Nucleation of superconductivity in a film in a stepped magnetic field

The linearized Ginzburg–Landau operator H = −∂²/∂x² + (−i∂/∂y − A(x))² acts in the continuum strip, with ∂ψ/∂x = ½ψ at x = 0 and ∂ψ/∂x = 0 at x = 2. The field B = A′ is 1 for 0 < x < 1 and 2 for 1 < x < 2, and A(0) = 0. Enclose E, the bottom of the spectrum.

Bounds are rounded outwards (lower ones down, upper ones up), and the least values of G and the parabolas' minima are rounded down. Gaps come from the printed numbers.

Here A = x and 2x − 1 in turn. For ψ = e^(iky)f(x), the potential for f is (A − k)², with lowest level E(k).

From above, take f = 4 + 3x − x² on 0 < x < 2.
x | ∫f² | ∫f′² | ∫Af² | ∫A²f²
0 to 1 | 811/30 | 13/3 | 913/60 | 1121/105
1 to 2 | 1141/30 | 1/3 | 1141/15 | 34553/210
The best k is ⟨A⟩ ≈ 1.40292, with energy 0.0717 + 2.6928 − 1.9682 + 0.1230 (the last from the boundary), so E ≤ 0.920.

At k = 1.4, for any continuous F, expanding ∫(f′ + Ff)² ≥ 0 bounds E(k) by the least of G = F′ − F² + (A − 1.4)².
x | F | G | least
0 to 0.25 | −0.5 − 0.36x | 1.35 − 3.16x + 0.8704x² | 0.614
0.25 to 0.5 | −0.62 + 0.12x | 1.6956 − 2.6512x + 0.9856x² | 0.616
0.5 to 0.75 | −0.76 + 0.4x | 1.7824 − 2.192x + 0.84x² | 0.610
0.75 to 1 | −0.88 + 0.56x | 1.7456 − 1.8144x + 0.6864x² | 0.617
1 to 1.25 | −1 + 0.68x | 5.44 − 8.24x + 3.5376x² | 0.641
1.25 to 1.5 | −0.95 + 0.64x | 5.4975 − 8.384x + 3.5904x² | 0.627
1.5 to 1.75 | −0.41 + 0.28x | 5.8719 − 9.3704x + 3.9216x² | 0.639
1.75 to 2 | 1.13 − 0.6x | 3.8831 − 8.244x + 3.64x² | 0.603
The boundary terms have the right sign, as F(0) = −0.5 ≥ −0.5 and F(2) = −0.07 ≤ 0, so E(1.4) ≥ 0.603, against an uncertified estimate of 0.902.

A ranges from 0 to 3, and beyond those k the potential only rises. In between, E(k) − k² is a minimum of functions linear in k, so it's concave and lies above its chords. Fine step potentials bound E(k) at each node:
k | E(k) ≥ | parabola below E back to the last node (rounded) | its minimum
0 | 1.594 | – | –
0.9 | 0.957 | k² − 1.6078k + 1.5940 | 0.947 at 0.80
1.2 | 0.910 | k² − 2.2567k + 2.1780 | 0.904 at 1.13
1.32 | 0.903 | k² − 2.5783k + 2.5640 | 0.902 at 1.29
1.4 | 0.902 | k² − 2.7325k + 2.7675 | 0.900 at 1.366
1.48 | 0.903 | k² − 2.8675k + 2.9565 | 0.900 at 1.434
1.6 | 0.909 | k² − 3.0300k + 3.1970 | 0.901 at 1.52
1.9 | 0.959 | k² − 3.3333k + 3.6823 | 0.904 at 1.67
3 | 1.936 | k² − 4.0118k + 4.9715 | 0.947 at 2.01
The weakest stretch, 1.32 to 1.4, gives E ≥ 0.900.

Finite elements at k = 1.408 give E ≤ 0.90256. Adding nodes where the bound is weakest, with each E(k) bounded to five places:
nodes | weakest k | lower | gap/max abs(B) | seconds
2 | 1.44 | −0.5 | 0.70 | 0.04
4 | 0.95 | 0.69 | 0.11 | 0.08
7 | 1.48 | 0.8957 | 0.0034 | 0.1
11 | 1.41 | 0.90223 | 1.7e-4 | 0.2
13 | 1.51 | 0.90230 | 1.3e-4 | 0.2
With 13 nodes, the parabolas stay above the unrounded upper bound outside [1.32, 1.45] and [1.48, 1.6], so any minimizing k lies there.

At k = 1.408, ⟨x⟩ ≈ 1.12, ⟨(A − k)²⟩ ≈ 0.681 and E″ ≈ 0.38, and the regions hold 0.4025 and 0.5975 of the state (uncertified). The commutator bound H ≥ B ≥ 1 is false here, as it omits a boundary term.